One electron on the bare nuclei of H₃ClOSi (SMILES O[SiH2]Cl)

The 6 nuclei of H₃ClOSi are fixed by this idealized Z-matrix, in bohr and degrees:
O1
Si2 O1 3.15
Cl3 Si2 3.85 O1 104
H4 O1 1.85 Si2 114 Cl3 0
H5 Si2 2.8 O1 111 H4 −115
H6 Si2 2.8 O1 111 H4 115
One nonrelativistic electron in ℝ³ has H = −½Δ − Σ Zᵢ/rᵢ in atomic units. We enclose the deepest levels of this ion, H₃ClOSi⁴¹⁺.

Bounds are rounded outwards (lower ones down, upper ones up). Percentages come from the printed numbers.

Near a nucleus Z, the other 5 attract by Φ + U₁ + U₂ + …, where the multipole Uₗ has the angular mean square (Mₗrˡ)²/(2l+1), so M₁ is the field. Its 1s level should be near e = −Z²/2 − Φ. Distances are shown rounded, but all sums use them unrounded.
Si2: Φ = 8/3.15 + 17/3.85 + 1/4.25 + 2×1/2.8 ≈ 7.905, so e ≈ −105.905. The fields, 1.1 from Cl3, 0.81 from O1, 0.13 from H5, 0.13 from H6 and 1 more, combine to M₁ = 1.14; M₂ = 0.248 and M₃ = 0.148.
Cl3: Φ = 8/5.53 + 14/3.85 + 1/5.25 + 2×1/5.39 ≈ 5.644, so e ≈ −150.144. The fields, 0.94 from Si2, 0.26 from O1, 0.036 from H4, 0.034 from H5 and 1 more, combine to M₁ = 1.25; M₂ = 0.282 and M₃ = 0.066.

Cutting space into disjoint balls and their exterior, with Neumann conditions, lowers every level. For a nucleus alone in a ball of radius d, the slopes of hydrogen's regular s and p solutions at Zd give floors, in units of Z²: Cl (d = 0.9) has its first two levels above −0.501×289 and −0.126×289; Si (d = 0.9) has its first two levels above −0.501×196 and −0.129×196; O (d = 0.7) has no level under −0.503×64; H (d = 0.6) has no level under −2.557. In Cl3's ball the others attract by at most Σ Z/(distance − 0.9) ≈ 8/4.63 + 14/2.95 + 1/4.35 + 2×1/4.49, which rounds up to 7.2. The exterior's potential is harmonic, so it is lowest on some ball's surface. For each ball, here are that attraction, the floors under its first two levels, and the floor under the potential on its surface.
ball | others | first | second | surface
O1 | 10.6 | −42.8 | – | −22.1
Si2 | 10.7 | −108.9 | −36.0 | −26.3
Cl3 | 7.2 | −152.0 | −43.7 | −26.1
H4 (the worst H) | 14.3 | −16.9 | – | −16.0
So at most 2 levels lie under ρ = −43.7, set by Cl3's second level, and the ground energy is at least −152, against −882 for the united atom. The balls tried give no ρ a full hartree above the 1s levels of O, so those aren't enclosed.

With that count, Temple's lower bound lies about σ²/(−43.7 − e) under the energy of a trial function with variance σ². A plain 1s has σ² ≈ M₁²/Z² + 9M₂²/2Z⁴ + 45M₃²/Z⁶. The factor 1 + Σ Uₗ(1/(lZ²) + r/((l+1)Z)), over l ≤ L, cancels those multipoles and gains about 9M₁²/4Z⁴ + 15M₂²/2Z⁶ + 525M₃²/8Z⁸.
Si2: σ² ≈ 1.14²/196 + 0.248²/8537 + 0.148²/167323 ≈ 0.0066, and with every remainder bounded it is at most 0.0067, costing 0.0067/62.2 = 0.00011. Polarizing gains 7.6×10⁻⁵ + 6.1×10⁻⁸ + 9.7×10⁻¹⁰, and leaves σ² ≤ 7.6×10⁻⁶, 1.8×10⁻⁷, 4.3×10⁻⁸ for L = 1, 2, 3.
Cl3: σ² ≈ 1.25²/289 + 0.282²/18560 + 0.066²/536390 ≈ 0.0054, and with every remainder bounded it is at most 0.0055, costing 0.0055/106 = 5.2×10⁻⁵. Polarizing gains 4.2×10⁻⁵ + 2.5×10⁻⁸ + 4.1×10⁻¹¹, and leaves σ² ≤ 4.7×10⁻⁶, 2.3×10⁻⁸, 1.3×10⁻⁸ for L = 1, 2, 3.

Lehmann's method treats the 2 functions together: if (H−λ)(H−ρ) is negative on the span of m of them, m levels lie between λ and ρ. Terms between sites are bounded by Cauchy–Schwarz. This and Ritz's upper bounds take 0.2 s of interval arithmetic. The table has each level's enclosure without polarization, its widths before rounding as L grows, and the best enclosure.
level | near | L=0 | widths at L=1, 2, 3 | best | width/Φ
1 | Cl3 | [−150.143923, −150.143870] | 4×10⁻⁸, 2×10⁻¹⁰, 1×10⁻¹⁰ | [−150.143913089, −150.143913088] | 2×10⁻⁸%
2 | Si2 | [−105.90481, −105.90469] | 1×10⁻⁷, 3×10⁻⁹, 6×10⁻¹⁰ | [−105.904773682, −105.904773680] | 3×10⁻⁸%

To more digits Si2's e is in [−105.9046971, −105.9046970], so level 2 lies between 7.65×10⁻⁵ and 7.67×10⁻⁵ below it. The balls' −152 was 1.2% too low.